Three lower bounds compared for a Hulthén potential with exponential terms

(a) A particle in three dimensions has H = −∇² + V with V = −2/(e^r − 1) − e^(−r) − 6e^(−2r) (ħ²/2m = 1). E₀ is its lowest energy. Bound E₀ by a solvable potential, by a factorization and by Temple's inequality.
(b) As in (a), with V = −2/(e^r − 1) − 6e^(−r) − 6e^(−2r).

Bounds are rounded outwards (lower ones down, upper ones up), and energy variances are rounded up. Gaps, percentages and ratios of misses come from the rounded numbers as printed.

(a) The ground state has no node, so work among s states. On u = rψ, with u(0) = 0, H acts as −u″ + Vu. Put z = 1 − e^(−r) ∈ (0, 1), so that z′ = 1 − z and V = −2/z − 5 + 13z − 6z².

The Hulthén potential V₀ = −11/(3z) has levels eₙ = −(11/3 + (n + 1)²)²/(2n + 2)² while (n + 1)² < 11/3, and a continuum from −11/3. Since
  z(V − V₀ − 33/10) = 5/3 − 83z/10 + 13z² − 6z³ = 6(z − 1/2)²(1 − z) + (z − 2/5)² + 1/150 ≥ 0
min–max gives E₀ ≥ −49/9 + 33/10 = −193/90.

For real W(r), integrating ‖u′ + Wu‖² by parts gives H = A†A + U, with A = d/dr + W and U = V + W′ − W² (it is enough to treat u that vanish near r = 0). As A†A ≥ 0, E₀ ≥ inf U, and a number lies under U if the difference can be written with no negative term. With W = a/z + b + kz, U = −(a² + a)/z² + (−2ab + a − 2)/z − 2ak − b² + k − 5 + (−2bk − k + 13)z − (k² + 6)z², and inf U is largest near a = −1.00, b = 1.95 and k = 0.426. For W = −1/z + 2 + z/3,
  W′ = 1/z² − 1/z + 1/3 − z/3 and W² = 1/z² − 4/z + 10/3 + 4z/3 + z²/9
  U = 1/z − 8 + 34z/3 − 55z²/9
  z(U + 59/30) = 1 − 181z/30 + 34z²/3 − 55z³/9 = (z − 2/5)²(1775/288 − 55z/9) + (9/32)(z − 2/9)² ≥ 0
so E₀ ≥ −59/30 > −1.97.

Let E₁ be the bottom of the rest of the spectrum in this sector. The Hulthén potential V₀ = −5/z has levels eₙ = −(5 + (n + 1)²)²/(2n + 2)² while (n + 1)² < 5, and a continuum from −5. Since
  z(V − V₀ − 5) = 3 − 10z + 13z² − 6z³ = (1 − z)[6(z − 7/12)² + 23/24] ≥ 0
min–max gives E₁ ≥ −81/16 + 5 = −1/16 > −1/6. If E₁ ≥ ρ, then (H − E₀)(H − ρ) ≥ 0, so a state of mean energy η < ρ and variance σ² gives Temple's bounds η − σ²/(ρ − η) ≤ E₀ ≤ η.

For u = φ = z e^(−3r/4), (H + 129/16)u = (1/(2z) + 13z − 6z²)φ. Averaging over the normalized φ², ⟨zⁿ⁺¹⟩/⟨zⁿ⟩ = 2(n + 3)/(2n + 9), so ⟨1/z²⟩ = 35/8, ⟨1/z⟩ = 7/4, ⟨z⟩ = 2/3, ⟨z²⟩ = 16/33, ⟨z³⟩ = 160/429 and ⟨z⁴⟩ = 128/429. Then
  (u, (H + 129/16)u) = ⟨1/(2z) + 13z − 6z²⟩ = 7/8 + 26/3 − 32/11 = 1751/264
  ‖(H + 129/16)u‖² = ⟨1/(4z²) + 13 − 6z + 169z² − 156z³ + 36z⁴⟩ = 35/32 + 13 − 4 + 2704/33 − 640/11 + 1536/143 = 612167/13728
so η = −129/16 + 1751/264 = −755/528 and σ² = 612167/13728 − (1751/264)² < 0.602. Thus E₀ ≥ −755/528 − 0.602/(−1/6 + 755/528) > −1.91.

So −1.91 ≤ E₀ ≤ −1.42, a gap of 30% of the binding energy. Numerically (uncertified) E₀ ≈ −1.645. On the same scale the lower bounds −2.15, −1.97 and −1.91 miss it by 31%, 20% and 16%, and the upper by 14%. Here Temple's inequality comes 0.325/0.265 ≈ 1.2 times closer than the factorization.

(b) Put z = 1 − e^(−r) ∈ (0, 1), so that z′ = 1 − z and V = −2/z − 10 + 18z − 6z².

The Hulthén potential V₀ = −4/z has levels eₙ = −(4 + (n + 1)²)²/(2n + 2)² while (n + 1)² < 4, and a continuum from −4. Since
  z(V − V₀ − 6/5) = 2 − 56z/5 + 18z² − 6z³ = (z − 2/5)²(58/5 − 6z) + (8/5)(z − 3/10)² ≥ 0
min–max gives E₀ ≥ −25/4 + 6/5 = −101/20.

With W = a/z + b + kz, U = −(a² + a)/z² + (−2ab + a − 2)/z − 2ak − b² + k − 10 + (−2bk − k + 18)z − (k² + 6)z², and inf U is largest near a = −1.00, b = 1.95 and k = 1.14. For W = −1/z + 19/10 + 6z/5,
  W′ = 1/z² − 1/z + 6/5 − 6z/5 and W² = 1/z² − 19/(5z) + 121/100 + 114z/25 + 36z²/25
  U = 4/(5z) − 1001/100 + 306z/25 − 186z²/25
  z(U + 441/100) = 4/5 − 28z/5 + 306z²/25 − 186z³/25 = (1 − z)[(36/5)(z − 1/3)² + 6z²/25] ≥ 0
so E₀ ≥ −441/100 = −4.41.

The Hulthén potential V₀ = −7/z has levels eₙ = −(7 + (n + 1)²)²/(2n + 2)² while (n + 1)² < 7, and a continuum from −7. Since
  z(V − V₀ − 20/3) = 5 − 50z/3 + 18z² − 6z³ = (z − 2/3)²(9 − 6z) + (1 − z)² ≥ 0
min–max gives E₁ ≥ −121/16 + 20/3 = −43/48 > −1.

For u = φ = z e^(−r), (H + 14)u = (1/z + 18z − 6z²)φ. Averaging over the normalized φ², ⟨zⁿ⁺¹⟩/⟨zⁿ⟩ = (n + 3)/(n + 5), so ⟨1/z²⟩ = 6, ⟨1/z⟩ = 2, ⟨z⟩ = 3/5, ⟨z²⟩ = 2/5, ⟨z³⟩ = 2/7 and ⟨z⁴⟩ = 3/14. Then
  (u, (H + 14)u) = ⟨1/z + 18z − 6z²⟩ = 2 + 54/5 − 12/5 = 52/5
  ‖(H + 14)u‖² = ⟨1/z² + 36 − 12z + 324z² − 216z³ + 36z⁴⟩ = 6 + 36 − 36/5 + 648/5 − 432/7 + 54/7 = 552/5
so η = −14 + 52/5 = −18/5 and σ² = 552/5 − (52/5)² = 56/25. Thus E₀ ≥ −18/5 − (56/25)/(−1 + 18/5) = −58/13 > −4.47.

So −4.41 ≤ E₀ ≤ −3.60, a gap of 20% of the binding energy. Numerically (uncertified) E₀ ≈ −4.043. On the same scale the lower bounds −5.05, −4.41 and −4.47 miss it by 25%, 9.1% and 11%, and the upper by 11%. Here the factorization comes 0.427/0.367 ≈ 1.2 times closer than Temple's inequality.